A two-dimensional donor with Rashba and Dresselhaus couplings, in an in-plane Zeeman field

In effective atomic units, H = ½p² + 1.5σ_xp_y − ½σ_yp_x − 2σ_x − 1/r, with Pauli matrices σ. The Rashba and Dresselhaus constants are 1 and 0.5, with x along [110]. Enclose E, the lowest level with even parity under x → −x combined with σ_x, in the 2D continuum.

Bounds are rounded outwards (lower ones down, upper ones up), and each ε up to which W ≥ 0 is proved is rounded down. Gaps and percentages come from the printed numbers.

Without the attraction, H₀ has the lowest band ½p² − √((1.5p_y − 2)² + (½p_x)²). At its minimum the spin lies along the field, and the energy is E₀ = −1.5²/2 − 2 = −3.125. Below, a label (m, spin) stands for its normalized projection on the mirror sector, so that m = 0 with ↑ has the spinor (|↑⟩ + |↓⟩)/√2.

Absorbing the coupling into a matrix gauge field costs at most (0.25 + 2.25)/2, so the diamagnetic inequality gives E ≥ −2 − 1.25 − 2 = −5.25. Giving 0.285p² to the attraction puts its lowest level in this sector, n = 1/2, at −2/0.57. Then the band of H₀ − 0.285p² starts at −1.5²/0.86 − 2 = −397/86. Together, E ≥ −8.126. From above, the trial function e^(−λr) with n, m, spin = 1/2, 0, ↑ has ⟨H⟩ = 0.5λ² − 2λ − 2, and λ = 2 gives E ≤ −4.

To prove E ≥ ε, show that H − ε has no negative eigenvalue. For a share t of the kinetic energy, write H − ε = [t(p² + λ²)/2 − 1/r] + W. The bracket is diagonal in the Sturmians, which are Coulomb functions with the common exponent λ and ⟨1/r⟩ = 1. Its entries are tλn − 1, with n = radial nodes + |m| + ½, so only the first few are negative. If W ≥ 0, then W ≥ WP(PWP)⁻¹PW for any projector P (Aronszajn), and with P on a few Sturmians that leaves a finite matrix. For one function φ, with w = ⟨s, Wφ⟩ on each Sturmian s, the determinant changes sign, so that one negative eigenvalue is lifted, if ⟨φ, Wφ⟩ + Σw²/(tλn − 1) < 0. Sturmians left out of a table have w = 0.

Take t = 0.41, λ = 3 and ε = −5.79. Then the band of H₀ − 0.205p² starts at −1.5²/1.18 − 2 = −461/118. That is at least ε + tλ²/2 = −3.945, so W ≥ 0. For the single Sturmian φ with n, m, spin = 1/2, 0, ↑,
  Wφ = [0.885/r + 1.29 + 1.5σ_xp_y − ½σ_yp_x − 2σ_x]φ.
The table has each operator's element between s and φ at λ = 1. By scaling, w is their sum with the weights 1.29/3 = 0.43, 1.5, −0.5 and −2/3 ≈ −0.66667, plus 0.885 for s = φ.
s (n, m, spin) | overlap | σ_xp_y | σ_yp_x | σ_x | w | tλn − 1 | w²/(tλn − 1)
1/2, 0, ↑ | 1/2 | 0 | 0 | 1/2 | 0.76667 | −0.385 | −1.5267
3/2, 0, ↑ | −1/2 | 0 | 0 | −1/2 | 0.11834 | 0.845 | 0.016573
3/2, 1, ↑ | 0 | √2/4 | √2/4 | 0 | 0.35355 | 0.845 | 0.14793
3/2, 1, ↓ | 0 | √2/4 | −√2/4 | 0 | 0.70711 | 0.845 | 0.59172
The last column and ⟨φ, Wφ⟩ = 0.76667 add up to −0.0038 < 0. That lifts the bracket's only negative entry, so E ≥ −5.79.

A mixture φ = Σ c·s does better, at t = 0.42, λ = 2.5 and ε = −5.28. Then the band of H₀ − 0.21p² starts at −1.5²/1.16 − 2 = −457/116. That covers ε + tλ²/2 = −3.9675. With ⟨X⟩ for ⟨s, Xφ⟩ at λ = 2.5,
  w = ⟨s, Wφ⟩ = 1.45·n·c + 2.155⟨1⟩ + 1.5⟨σ_xp_y⟩ − 0.5⟨σ_yp_x⟩ − 2⟨σ_x⟩.
s (n, m, spin) | c | ⟨1⟩ | ⟨σ_xp_y⟩ | ⟨σ_yp_x⟩ | ⟨σ_x⟩ | w | tλn − 1 | w²/(tλn − 1)
1/2, 0, ↑ | 15 | 3.000 | −1.768 | 0.3536 | 3.000 | 8.511 | −0.475 | −152.5
3/2, 0, ↑ | 0 | −3.000 | 0 | 0 | −3.000 | −0.4650 | 0.575 | 0.38
3/2, 1, ↑ | −2 | −1.200 | 5.303 | 5.303 | −1.800 | 1.967 | 0.575 | 6.729
3/2, 1, ↓ | −3 | −1.800 | 5.303 | −5.303 | −1.200 | 2.602 | 0.575 | 11.77
5/2, 0, ↑ | 0 | 0 | 1.768 | −0.3536 | 0 | 2.829 | 1.625 | 4.925
5/2, 1, ↑ | 0 | 0.69282 | 0 | 0 | 1.0392 | −0.5854 | 1.625 | 0.21
5/2, 1, ↓ | 0 | 1.03923 | 0 | 0 | 0.692820 | 0.8539 | 1.625 | 0.45
5/2, 2, ↑ | 0 | 0 | −2.598 | −2.598 | 0 | −2.598 | 1.625 | 4.154
5/2, 2, ↓ | 0 | 0 | −1.732 | 1.732 | 0 | −3.464 | 1.625 | 7.384
Here Σ cw = 115.9 and the last column sums to −116.5. Their total is negative, so E ≥ −5.28.

Now P takes all Sturmians with n ≤ N. The upper bound is Rayleigh–Ritz's in the same shells, with its own λ, and both are checked in interval arithmetic.
N | functions | λ | t | lower | upper | gap/binding | seconds, given λ
1/2 | 1 | 2.7 | 0.46 | −5.77 | −4.0 | 0.87 | 0.009
3/2 | 4 | 2.7 | 0.39 | −5.27 | −4.99 | 0.14 | 0.009
5/2 | 9 | 2.7 | 0.37 | −5.180 | −5.137 | 0.021 | 0.009
9/2 | 25 | 2.7 | 0.37 | −5.16398 | −5.16321 | 3.8e-4 | 0.01
13/2 | 49 | 2.7 | 0.374 | −5.1637250 | −5.1637132 | 5.8e-6 | 0.02
19/2 | 100 | 2.7 | 0.37 | −5.163721575 | −5.163721552 | 1.1e-8 | 0.02
The binding energy obeys 2.038721552 ≤ E₀ − E ≤ 2.038721575, and relative gaps use its lower end. The earlier lower bounds fall short of the best upper one by 4.2% (diamagnetic inequality), 145% (shared kinetic energy), 31% (one-function projection) and 5.7% (mixture).

Perturbation theory from −2 adds −2 at first order, and −1.25 (|m| = 1) at second order. Its total, −5.2500, is below the best lower bound by 4.2% of the binding energy.

Keeping only the lowest angular momenta, at N = 9/2 and the same λ, with t searched afresh:
max abs(m) | its weight in ψ at N = 19/2 (uncertified) | lower | upper
0 | 0.7273 | −5.75 | −3.9
1 | 0.2389 | −5.248 | −5.03
2 | 0.0298 | −5.175 | −5.148
3 | 0.0036 | −5.1649 | −5.1616

At N = 9/2 and λ = 2.7, a small t leaves more Sturmians with tλn < 1, and a large t makes W ≥ 0 fail sooner:
t | 1/(tλ) | W ≥ 0 is proved up to ε = | lower
0.04 | 9.26 | −3.318 | none found
0.09 | 4.12 | −3.565 | −5.178
0.2 | 1.85 | −4.136 | −5.1654
0.37 | 1.00 | −5.135 | −5.16398
0.68 | 0.545 | −7.995 | −8.00

The best Ritz function's moments (uncertified), with the first trial's in brackets, are ⟨1/r⟩ ≈ 4.05 (4.00), ⟨r⟩ ≈ 0.492 (0.500), ⟨σ_xp_y⟩ ≈ −1.48 (0), ⟨σ_yp_x⟩ ≈ 0.158 (0) and ⟨σ_x⟩ ≈ 0.992 (1.00).

Other levels, bounded the same way:
sector | level | lower | upper | level − E ≥ | ≤
odd mirror parity | 1 | −3.3603 | −3.3602 | 1.8034 | 1.8036

Varying a factor on the coupling:
factor | E₀ | binding at least | at most
0.3 | −2.10125 | 2.0046 | 2.0047
0.7 | −2.55125 | 2.0221 | 2.0222
1 | −3.125 | 2.0387 | 2.0388
1.4 | −4.205 | 2.0594 | 2.0595